Ground-state energy of a 1:1 mixture of point ions with Z = 3 and 4 in 3 dimensions

Classical point ions of the species P and Q, with charges Z = 3 and 4, fill space in the proportions 1:1. The pair energy is Z_i Z_j/r. A rigid background of charge density −1 neutralizes them, so a formula unit takes the volume 7. Bound E₀, the infimum of the energy per formula unit PQ over all periodic arrangements, with any cell.

Bounds are rounded outwards (lower ones down, upper ones up). Gaps and other differences come from the printed bounds.

Spread each charge over a ball of radius a. That can only lower the repulsions, and the smeared system's field energy is nonnegative. Undoing the self-energy and the change in the background's attraction leaves −3Z²/(5a) − 2πZa²/5 per particle (Onsager, Lieb and Narnhofer). With one radius for all, the best volume is ΣZ²/ΣZ = 25/7, so a = 0.9482 and E₀ ≥ −23.729 (bounds use the unrounded a). It's better to let each cover just the background that it neutralizes, which gives −0.9Z²/a:
species | a | bound per particle | number
P | 0.89470 | −9.05332 | 1
Q | 0.98475 | −14.62308 | 1
The sum is E₀ ≥ −23.677.

Neutral crystals can coexist as thick slabs, and their energies add. The table gives Ewald energies per particle. It has the pure crystals and the best compounds tried (overall or for this composition), whose free parameters are tuned within a range.
formula | structure type | if unmixed | change | value, at most
P | bcc | – | – | −9.01236
Q | bcc | – | – | −14.55693
PQ | CsCl | −11.78465 | −0.00078 | −11.78543
PQ | NaTl | −11.78465 | 0.018 | −11.76662
PQ | NiAs (c/a = 2) | −11.78465 | 0.18 | −11.60788
PQ₂ | MoSi₂ (c/a = 3.13) | −12.70874 | −0.00019 | −12.70893
P₂Q | MoSi₂ (c/a = 3.07) | −10.86055 | −0.00028 | −10.86083
P₃Q | BiF₃ | −10.39850 | 0.0074 | −10.39114
The lowest combination with the right composition is PQ, with E ≤ −23.5708. Here PQ is Pm-3m with a = 1.913, P at (0, 0, 0), Q at (1/2, 1/2, 1/2). This state is 0.1062 above the better smearing bound. Overlaps account (from unrounded values) for 29.6% (P–Q) and under 0.1% (Q–Q), and field energy for the rest.

More generally, replace each pair energy by a smooth h_ij(r) that is no larger. If the matrix of Fourier transforms ĥ_ij(k) is positive semidefinite, the sum of h over all pairs and self-pairs is a sum of squares over k, so keeping k = 0 alone gives E₀ ≥ [Σ n_i n_j ∫(h_ij − v_ij)/7 − Σ n_i h_ii(0)]/2, where n = 1, 1 and v_ij is the true pair energy. A semidefinite program takes h_ij as a Gaussian-smoothed pair energy plus a polynomial in r² times a Gaussian, and interval arithmetic verifies it. Its dual is the relaxed optimum, a set of neighbour shells (uncertified, and counted only above 0.02 neighbours) that no crystal need have. The uniform balls aren't among these functions, which is why a low degree can do worse. The table has the nearest shell of each kind of pair. Gaps are relative to the size of the upper bound.
method | P around P | Q around P | Q around Q | lower bound | gap | seconds (per Gaussian width)
one radius | – | – | – | −23.729 | 0.67% | –
own radii | – | – | – | −23.677 | 0.45% | –
degree 3 | 14.6 at 1.68 | 0.58 at 1.76 | 14.1 at 1.84 | −23.693 | 0.52% | 0.6
degree 7 | 7.65 at 1.65 | 5.33 at 1.73 | 8.8 at 1.82 | −23.6391 | 0.29% | 0.8
degree 15 | 4.23 at 1.64 | 8.24 at 1.73 | 6.07 at 1.82 | −23.6335 | 0.27% | 1.8
degree 25 | 4.09 at 1.64 | 8.36 at 1.73 | 5.96 at 1.82 | −23.6333 | 0.27% | 2.9
So −23.6333 ≤ E₀ ≤ −23.5708. For comparison, PQ has 6 P around P at 1.91, 8 Q around P at 1.66 and 6 Q around Q at 1.91.

Do the species mix? For one species with Z = 1 at density 1, the same method proves an energy ε of at least −1.448107 per particle. By scaling, a fully separated state, whatever its crystals, has E ≥ Σ n Z^(5/3) ε ≥ −23.6326, and the pure crystals above give E ≤ −23.5692. No trial state here is below −23.6326, so the bounds only show that mixing saves at most 0.0641 per formula unit.